Is there a gap in a qutrit chain with the moves 01 ↔ 10 and 11 ↔ 20?

Each site of an infinite chain has the states |0⟩, |1⟩, |2⟩, and H = Σhᵢ, where hᵢ acts on 2 consecutive sites as P₁ + P₂ + P₃, with orthogonal projectors on
P₁: 2|01⟩ − |10⟩
P₂: |11⟩ − 2|20⟩
P₃: the span of |02⟩, |12⟩, |22⟩
Bound Δ, the infimum of the positive spectrum over all finite defects and domain walls between zero-energy states.

All bounds are rounded outwards (lower ones down, upper ones up). The percentage width comes from the printed bounds, as does the percentage after “at least”, which is rounded down.

The moves conserve the count N(1) + 2N(2). Up to period 3, the repeating pattern on which no term acts is 0.

Upper bounds. H maps a finite defect in such patterns only to other shapes and positions of it, and any positive level among these is at least Δ (z is the Bloch phase per step, tried at ±1). A search of hundreds of defects for low levels gave this example:
- …000 1 000… only hops, in steps of 1. On it 5H = 5 − 2z − 2z⁻¹. At z = 1 this is 1/5.

On 3 sites, h₁+h₂ splits the strings on which it acts into connected classes:
001 010 100: [[4,−2,0], [−2,5,−2], [0,−2,1]]/5, eigenvalues 0, 3/5, 7/5
002 (and 4 more with this spectrum): 1
011 020 101 110 200: [[5,−2,−2,0,0], [−2,9,0,0,0], [−2,0,5,−2,0], [0,0,−2,2,−2], [0,0,0,−2,4]]/5, characteristic polynomial (x − 1)(625x⁴ − 2500x³ + 3025x² − 1050x + 4), eigenvalues 0.00385, 0.591, 1, 1.41, …
012 102 (and 1 more with this spectrum): [[9,−2], [−2,6]]/5, eigenvalues 1, 2
022 (and 2 more with this spectrum): 2
111 120 201 210: [[2,−2,−2,0], [−2,9,0,0], [−2,0,8,−2], [0,0,−2,1]]/5, characteristic polynomial 125x⁴ − 500x³ + 565x² − 130x + 4, eigenvalues 0.0363, 0.257, 1.74, 1.96
211 220: [[1,−2], [−2,9]]/5, characteristic polynomial 5x² − 10x + 1, eigenvalues (5 − 2√5)/5, (5 + 2√5)/5

A short certificate, checked exactly, is M = 0.1{h₁,h₂} + 0.9{h₂,h₃} + {h₁,h₃} + ΣᵢΣ_P aᵢ(P) Pᵢ ≥ 0, where h = ΣP:
projector | a₁, a₂, a₃ | 1 − Σa
P₁ | 0.05, 0.4, 0.36 | 0.19
P₂ | 0.1, 0.7, 0.01 | 0.19
P₃ | 0.3, 0.5, 0.01 | 0.19
The anticommutators have total weight 1 at each distance up to 2, as in H², and farther terms commute and have products ≥ 0. So the translates of M add up to at most H² − 0.19H, and Δ ≥ 0.19.

Lower bounds. Let εₘ be the least nonzero level of m consecutive terms with open ends. Terms more than 1 apart commute, so their products are ≥ 0, and ‖h‖ ≤ 1. Squaring the block and adding its translates, as Knabe did, then gives Δ ≥ (mεₘ − 1)/(m − 1), which no length below makes positive. More flexibly, a semidefinite program makes Σᵢⱼhᵢhⱼ/(m − |i − j|) − γΣhᵢ/m + Y⊗1 − 1⊗Y ≥ 0 on the block, where Y acts on the excited states of m − 1 terms, within each class of strings that they connect. Over all translates Y cancels and only distant products are missing, so H² ≥ γH and Δ ≥ γ.
m | largest matrix | εₘ ≥ | in the class of | unknowns in Y | γ | seconds
2 | 5 | 0.00385 | 011 | 5 | fails (≈ −0.61) | 0.02
3 | 12 | 0.00391 | 0011 | 45 | 0.199999 | 0.09
4 | 30 | 0.00388 | 00011 | – | not run | 0.03
5 | 76 | 0.00387 | 000011 | – | not run | 0.07
6 | 196 | 0.00387 | 0000011 | – | not run | 0.2

What mattered at m = 3. Each version of that inequality is limited by a worst block state (uncertified), whose products at distance 0, 1, … add up to about the best γ, in units of its energy. With Y = 0 it has 47, 50, 3% of its energy on successive terms, whereas Y forces equal shares.
version | % of its energy in the leading parts of h | products by distance | γ
Y = 0 | P₂: 49, P₃: 39, P₁: 12 | 1.000, −1.496, 0.009 | none
no products beyond distance 1 | P₂: 42, P₃: 35, P₁: 23 | 1.0000, −0.9685 | 0.0315
full | P₁: 100 | 1.000, −0.800, ≈0 | 0.199999

So 0.199999 ≤ Δ ≤ 1/5, a width of under 0.001% of the upper bound. The level ε₆ ≤ 0.00388, with 47, 50, 3, <1, ≈0, ≈0% of its energy on successive terms, lies at least 98% below Δ: the ends put it inside the bulk gap.